First stop band for sound in a laminate of four layers

Longitudinal waves cross an infinite laminate of period 1, obeying −(p u′)′ = λ w u with λ = (2πν)². Its layers have thicknesses d = 0.1, 0.2, 0.2 and 0.5, moduli p = 5, 2, 5 and 20, and densities w = 1.5, 3, 1.5 and 1. Bound the frequencies ν₁ and ν₂ at the edges of the first gap.

Bounds are rounded outwards (lower ones down, upper ones up). Percentages come from the printed numbers, and those after “at least” are rounded down.

The edges are the two lowest antiperiodic eigenvalues λⱼ = 1/xⱼ, and by Hadamard's theorem the period's transfer matrix has (2 + tr T)/4 = Π(1 − λxⱼ). A layer with r = d/p, m = wd and φ² = λrm multiplies (u, pu′) by [[cos φ, r sin φ/φ], [−λm sin φ/φ, cos φ]]. The running product T is a power series with exact rational coefficients, shown here cut short and rounded:

through layer | r | m | T₁₁ | T₁₂ | T₂₁ | T₂₂
1 | 0.02 | 0.15 | 1 − 0.0015λ + 3.7500×10⁻⁷λ² | 0.02 − 0.00001λ | −0.15λ + 0.000075λ² | 1 − 0.0015λ + 3.7500×10⁻⁷λ²
2 | 0.1 | 0.6 | 1 − 0.0465λ + 0.00035288λ² | 0.12 − 0.00176λ | −0.75λ + 0.011475λ² | 1 − 0.0435λ + 0.00032138λ²
3 | 0.04 | 0.3 | 1 − 0.0825λ + 0.0011569λ² | 0.16 − 0.0043λ | −1.05λ + 0.030525λ² | 1 − 0.0855λ + 0.0011884λ²
4 | 0.025 | 0.5 | 1 − 0.115λ + 0.0024968λ² | 0.185 − 0.0074896λ | −1.55λ + 0.079379λ² | 1 − 0.17175λ + 0.0040459λ²

The full, unrounded product has
(2 + tr T)/4 ≈ 1 − 0.0716875 λ + 0.00163569 λ² − 1.48240×10⁻⁵ λ³ + 7.18601×10⁻⁸ λ⁴ − 2.16694×10⁻¹⁰ λ⁵ + …

The xⱼ are the Green's operator's eigenvalues, all positive, and Newton's identities give its traces sₙ = Σ xⱼⁿ:
s₁ = Σr Σm/4 = 0.185×1.55/4 = 0.0716875
s₂ ≈ 0.0716875 s₁ − 0.00163569 × 2 ≈ 0.00186772
s₃ ≈ 0.0716875 s₂ − 0.00163569 s₁ + 1.48240×10⁻⁵ × 3 ≈ 6.11057×10⁻⁵
s₄ ≈ 0.0716875 s₃ − 0.00163569 s₂ + 1.48240×10⁻⁵ s₁ − 7.18601×10⁻⁸ × 4 ≈ 2.10076×10⁻⁶
s₅ ≈ 0.0716875 s₄ − 0.00163569 s₃ + 1.48240×10⁻⁵ s₂ − 7.18601×10⁻⁸ s₁ + 2.16694×10⁻¹⁰ × 5 ≈ 7.42673×10⁻⁸

Since x₁ ≤ s₁, ν₁ ≥ 0.594 (Lyapunov, Krein). The ratio sₙ/sₙ₋₁ bounds x₁ from below, being a weighted mean of the xⱼ. Likewise the roots of (s₃ − xs₂)(s₅ − xs₄) = (s₄ − xs₃)² are Ritz values, and bound x₁ and x₂ from below. From these s₂ to s₅, x² − 0.054511x + 0.00065865 ≈ 0, so x₁ ≥ 0.036432 and x₂ ≥ 0.0180. Each leaves less of s₅ for the other: x₁⁵ + x₂⁵ ≤ s₅, with x₂ ≤ x₁, gives x₁ ≤ 0.037319 and x₂ ≤ 0.0252. The exact traces confirm all four. Without rounding, in terms of ν = 1/(2π√x), and ending at other traces, against a true gap of about 0.24965 (uncertified, from the roots of 2 + tr T):

last trace | ν₁ | ν₂ | share of the gap proved
1 | ≥ 0.594 | ≥ 0.840 | none
2 | [0.765, 0.987] | ≥ 0.910 | none
3 | [0.801, 0.880] | ≥ 0.924 | 17.6%
4 | [0.815, 0.854] | [0.946, 2.035] | 36.9%
5 | [0.8239, 0.8339] | [1.00, 1.19] | 66.5%
6 | [0.8270, 0.8282] | [1.058, 1.091] | 92.0%
7 | [0.827416, 0.827509] | [1.0742, 1.0790] | 98.8%
8 | [0.8274486, 0.8274564] | [1.07668, 1.07737] | 99.8%
9 | [0.8274513, 0.8274521] | [1.077043, 1.077142] | 99.98%

Nine traces take 24 ms and forbid 0.8274521 < ν < 1.077043, a band 26% as wide as its central frequency. By their upper bounds, the two edges supply at least 51% and 30% of s₁, and 82% and 17% of s₃. The travel time is Σ√(rm) ≈ 0.05477 + 0.2449 + 0.1095 + 0.1118, so Bragg's condition gives ν ≈ 0.960, inside the gap.